SU(2) electrons at fillings 1/5, 3/5 and 11/10 of the n = 1 Landau level, in a square quantum well

Electrons with two degenerate flavours on the infinite plane are confined to the n = 1 Landau level, with ν particles per flux quantum. Lengths are in magnetic lengths ℓ, and energies in e²/ℓ. The heights z and z′ are averaged over the lowest subband of a well of width 1.5, with density ∝ sin²(πz/1.5). The pair potential is v(r) = ⟨1/√(r² + (z − z′)²)⟩, with transform v̂(k) = (2π/k)⟨exp(−k|z − z′|)⟩. The level's form factor is F = 1 − (1/2)x, with x = k². We bound ε, the least interaction energy per particle less the uniform mean field, over all flavour states, in this projected model.

Bounds are rounded outwards: lower ones and their terms down, and upper ones (the trial states' energies) up. Gaps and percentages come from the printed numbers.

The guiding centres Rⱼ have a structure factor s = ⟨|Σⱼ exp(ik·Rⱼ)|²⟩/N ≥ 0, averaged over angles and without the mean density's peak. Write x = k² and [f] = ∫s f exp(−x/2) dx. A particle has on average aₘ = 2ν − 2(−1)ᵐ + [Lₘ] ≥ 0 partners of relative angular momentum m, with Laguerre's Lₘ(x). Swapping a pair's flavours gives −(−1)ᵐ, so the SU(2) generators' structure factor, also nonnegative, has moments [Lₘ]′ = 3 − (3/2)aₘ for even m and −3 + (1/2)aₘ for odd m. Pairs of holes can't be negative in number either, so aₘ ≥ 12 − 12/ν for odd m and 4 − 4/ν for even m. With U = (1 − (1/2)x)² v̂/(4π), ε = ε₀ + [U]/2, where ε₀ = −½∫U exp(−x/2) dx = −0.36707, rounded down. Since s ≥ 0, any W ≤ U has [W] ≤ [U], and any Y ≥ 0 has [Y] ≥ 0. A certificate is a W whose moment the constraints bound from below. Interval arithmetic proves each inequality for all x > 0.

ν = 1/5.
W = 0.097L₀ + 0.029L₁ + 0.064L₂ + 0.017L₃ = 0.207 − 0.208x + 0.115x²/2 − 0.017x³/6 ≤ U

x | 0.5 | 1 | 1.8 | 4 | 7.6 | 10 | 15
U | 0.3234 | 0.0939 | 0.0026 | 0.1471 | 0.7120 | 1.170 | 2.217
W | 0.1170 | 0.0537 | 0.0024 | 0.1137 | 0.7036 | 1.044 | 0.4620

So [W] = 0.23 − 0.414ν + 0.097a₀ + 0.029a₁ + 0.064a₂ + 0.017a₃, and ε ≥ −0.36707 + 0.07360 = −0.29347.

ν = 3/5.
W = 0.047L₀ + 0.046L₂ + 0.007L₃ = 0.1 − 0.113x + 0.067x²/2 − 0.007x³/6 ≤ U

x | 0.5 | 1 | 2.1 | 4 | 7 | 11.3 | 15
U | 0.3234 | 0.0939 | 0.0006 | 0.1471 | 0.6049 | 1.433 | 2.217
W | 0.0517 | 0.0193 | −0.0004 | 0.1093 | 0.5503 | 1.417 | 2.005

So [W] = 0.172 − 0.2ν + 0.047a₀ + 0.046a₂ + 0.007a₃, and ε ≥ −0.36707 + 0.02600 = −0.34107.

ν = 11/10.
W = 0.0267L₀ − 0.000005L₁ + 0.026935L₂ − 0.000005L₃ − 0.000015L₄ + 0.000295L₅ = 0.053905 − 0.055265x + 0.02978x²/2 − 0.002885x³/6 + 0.00146x⁴/24 − 0.000295x⁵/120 ≤ U
Y = 0.00002L₀ − 0.00001L₁ + 0.00001L₂ − 0.00001L₃ + 0.00001L₄ − 0.00001L₅ = 0.00001 + 0.00003x − 0.00006x²/2 + 0.00007x³/6 − 0.00004x⁴/24 + 0.00001x⁵/120 ≥ 0

x | 0.5 | 1 | 1.4 | 2 | 4 | 7.5 | 10 | 16.7
U | 0.3234 | 0.0939 | 0.0272 | 0 | 0.1471 | 0.6939 | 1.170 | 2.590
W | 0.0299 | 0.0131 | 0.0046 | −0.00002 | 0.0534 | 0.4083 | 0.8719 | 2.583
Y | 0.00002 | 0.00002 | 0.00002 | 0.00002 | 0.0001 | 0.0002 | 0.0006 | 0.0251

So [W] − [Y]′ ≥ 0.00771 + 0.02673(a₀ − 4/11) + 0.02695(a₂ − 4/11) + 0.0003(a₅ − 12/11), and ε ≥ −0.36707 + 0.00385 = −0.36322.

Upper bounds come from Hartree–Fock states with full flavours and one partly filled. Uniform occupation f of a flavour gives its particles fε₀.

State | ν = 1/5 | ν = 3/5 | ν = 11/10
uniform occupation | −0.0734 | −0.2202 | −0.3370
stripes | −0.2283 (period 5.5) | −0.3071 (period 5.1) | −0.3499 (period 6.9)
triangular Wigner crystal | −0.2612 | −0.3096 (of holes) | −0.3530
triangular crystal of 2-particle bubbles | −0.2139 | −0.3128 (of holes) | −0.3442
triangular crystal of 3-particle bubbles | – | −0.3022 (of holes) | –

Optimized lower bounds follow, first from the pair constraints up to a given m, and last with one group of them left out.

Constraints | ν = 1/5 | ν = 3/5 | ν = 11/10 | Time
s ≥ 0 alone | −0.3671 | −0.3671 | −0.3671 | –
m ≤ 1 | −0.3671 | −0.3671 | −0.3671 | 0.04 s
m ≤ 3 | −0.2926 | −0.3405 | −0.3650 | 0.08 s
m ≤ 5 | −0.2817 | −0.3405 | −0.3632 | 0.09 s
m ≤ 7 | −0.2801 | −0.3404 | −0.3632 | 0.1 s
m ≤ 11 | −0.2801 | −0.3404 | −0.3632 | 0.1 s
m ≤ 15 | −0.2799 | −0.3404 | −0.3632 | 0.2 s
m ≤ 19 | −0.2798 | −0.3404 | −0.3632 | 0.3 s
m ≤ 19 without aₘ ≥ 0 | −0.3671 | −0.3671 | −0.3632 | –
m ≤ 19 without the flavour channel | −0.2798 | −0.3404 | −0.3632 | –
m ≤ 19 without hole pairs | – | – | −0.3671 | –

With gaps relative to the best trial energy:
At ν = 1/5, −0.2798 ≤ ε ≤ −0.2612 (7.1%); at maximal polarization, the pair constraints of the one partly filled flavour give ε ≥ −0.2796.
At ν = 3/5, −0.3404 ≤ ε ≤ −0.3128 (8.8%); at maximal polarization, the pair constraints of the one partly filled flavour give ε ≥ −0.3347.
At ν = 11/10, −0.3632 ≤ ε ≤ −0.3530 (2.9%); at maximal polarization, the pair constraints of the one partly filled flavour give ε ≥ −0.3536.

The first amplitudes at the relaxations' optima are uncertified, and 0 means under 0.0005.

m | 0 | 1 | 2 | 3 | 4 | 5 | 6 | 7
pseudopotential Vₘ | 0.543 | 0.404 | 0.395 | 0.307 | 0.260 | 0.230 | 0.209 | 0.193
ν = 1/5: aₘ with pair constraints | 0 | 0 | 0 | 0 | 0 | 0 | 0 | 0
in the best trial state | 0 | 0.01 | 0 | 0.17 | 0 | 0.71 | 0 | 1.38
ν = 3/5: aₘ with pair constraints | 0 | 1.98 | 0 | 0 | 1.84 | 4.29 | 0 | 0
in the best trial state | 0 | 2.09 | 0 | 1.91 | 0 | 2.45 | 0 | 2.71
ν = 11/10: aₘ with pair constraints | 0.36 | 3.99 | 0.36 | 2.93 | 2.95 | 1.09 | 1.43 | 5.72